Certified bond orders and spin densities of a wheel with 6 spokes in the Hubbard model

The seven sites have one orbital each, and the 12 bonds are 1–2–…–7, 1–6, 1–7, 2–7, 3–7, 4–7 and 5–7. The Hamiltonian is H = −t Σ hᵢⱼ + U Σ nᵢ↑nᵢ↓, where hᵢⱼ = Σσ (c†ᵢσ cⱼσ + h.c.) hops along a bond. Here t = 1 and U = 2, so energies are in units of t.

Consider the lowest state of this finite lattice model with four electrons and total spin S = Sᶻ = 1, or the equal mixture if there are several. We bound its expectation values of nine local operators X, such as h₁₂, Sᶻ₁, n₁↑n₁↓ and S₁·S₇. A bond's order is ⟨hᵢⱼ⟩/2.

Bounds are rounded outwards (lower ones down, upper ones up). Ratios and percentages come from the printed numbers.

The one-electron levels are −3.646, −1 (twice), 1 (twice), 1.646 and 2, so four free electrons leave an open shell, with two in the two orbitals at −1. A numerical eigenvector of spin 1 over 245 determinants shows that the lowest triplet has ⟨H⟩ ≤ −8.6021, against −8.4916 for the best determinant found, a correlation energy of 0.1105. So that triplet's ⟨X⟩ lies between the least and greatest values over all moments that obey its ceiling on ⟨H⟩, make ⟨A†B⟩ a positive semidefinite matrix, and have ⟨A†Z⟩ = 0 for Z = Σnᵢ − 4 and the total Sᶻ − 1 and S⁺. Operators that lead to an impossible sector are set to annihilate the state. They are also invariant under the 12 permutations of the sites that preserve H. A and B run over 1, cᵢσ, nᵢ, nᵢ↑nᵢ↓, cᵢ↑cᵢ↓ and the spins Sᵢ and the families below, together with adjoints, spin-rotated images and i ↔ j.

level | added | moments | ⟨H⟩ ≥ | room under the ceiling | room/correlation energy | seconds for all X
1 | nᵢ↓cᵢ↑ on the 7 sites | 67 | −8.6551 | 0.0530 | 48% | 1.3
2 | Sᶻᵢcⱼ↑ + S⁻ᵢcⱼ↓ on the 12 bonds | 168 | −8.6247 | 0.0226 | 20% | 3.9
3 | Sᶻᵢcₖ↑ + S⁻ᵢcₖ↓ on the 9 pairs i, k two bonds apart; c†ᵢσ cⱼσ′ and cᵢσ cⱼσ′ on the 12 bonds; c†ⱼ↓cᵢ↑cᵢ↓ on the 12 bonds | 519 | −8.6032 | 0.0011 | 1.0% | 28
4 | stationarity conditions, ⟨[H, A†B]⟩ = 0, true of any eigenstate, for A and B of the form cᵢ↑ or nᵢ↓cᵢ↑ | 525 | −8.6031 | 0.0010 | 0.90% | 27

Each end of each interval on ⟨X⟩ has its own verified certificate.

X | free electrons | level 1 | level 2 | level 3 | level 4 | symmetry-averaged trial state
h₁₂ | 0.793 | [0.747, 0.828] | [0.760, 0.814] | [0.7817, 0.7934] | [0.7872, 0.7880] | 0.7876
h₁₇ | 0.756 | [0.685, 0.775] | [0.709, 0.766] | [0.7358, 0.7482] | [0.7415, 0.7429] | 0.7423
h₁₂ − h₁₇ | 0.037 | [−0.022, 0.139] | [−0.003, 0.102] | [0.0341, 0.0570] | [0.0449, 0.0460] | 0.0453
Sᶻ₁ | 0.167 | [0.157, 0.182] | [0.163, 0.176] | [0.1692, 0.1716] | [0.1703, 0.1706] | 0.1704
Sᶻ₇ | 0.000 | [−0.088, 0.055] | [−0.051, 0.017] | [−0.0291, −0.0157] | [−0.0232, −0.0221] | −0.0227
n₁↑n₁↓ | 0.051 | [0.018, 0.043] | [0.025, 0.042] | [0.0339, 0.0373] | [0.0353, 0.0362] | 0.0358
n₇↑n₇↓ | 0.097 | [0.032, 0.117] | [0.047, 0.102] | [0.0678, 0.0798] | [0.0737, 0.0744] | 0.0740
S₁·S₂ | −0.028 | [−0.17, 0.14] | [−0.049, −0.021] | [−0.0367, −0.0319] | [−0.0352, −0.0332] | −0.0341
S₁·S₇ | −0.054 | [−0.092, −0.038] | [−0.078, −0.050] | [−0.0682, −0.0625] | [−0.0656, −0.0650] | −0.0654

Level 1 proves that the interaction lowers ⟨n₁↑n₁↓⟩. Level 3 proves that ⟨h₁₂⟩ > ⟨h₁₇⟩, that the interaction lowers ⟨S₁·S₇⟩ and that the spin density on site 7 is negative. Subtracting level 4's intervals of h₁₂ and h₁₇ would give [0.0443, 0.0465], 2.00 times as wide as bounding the difference itself.

A worse trial state raises the ceiling. At level 3 the interval for h₁₇ then grows like this:

ceiling raised by | room | interval | width/√room
0 | 0.0011 | [0.7358, 0.7482] | 0.37
0.001 | 0.0021 | [0.7333, 0.7504] | 0.37
0.003 | 0.0041 | [0.7297, 0.7536] | 0.37
0.02 | 0.0211 | [0.7126, 0.7668] | 0.37

From the first row to the third, the width goes as the room to the power 0.50, near the ½ expected if the least energy at fixed ⟨X⟩ is quadratic in ⟨X⟩.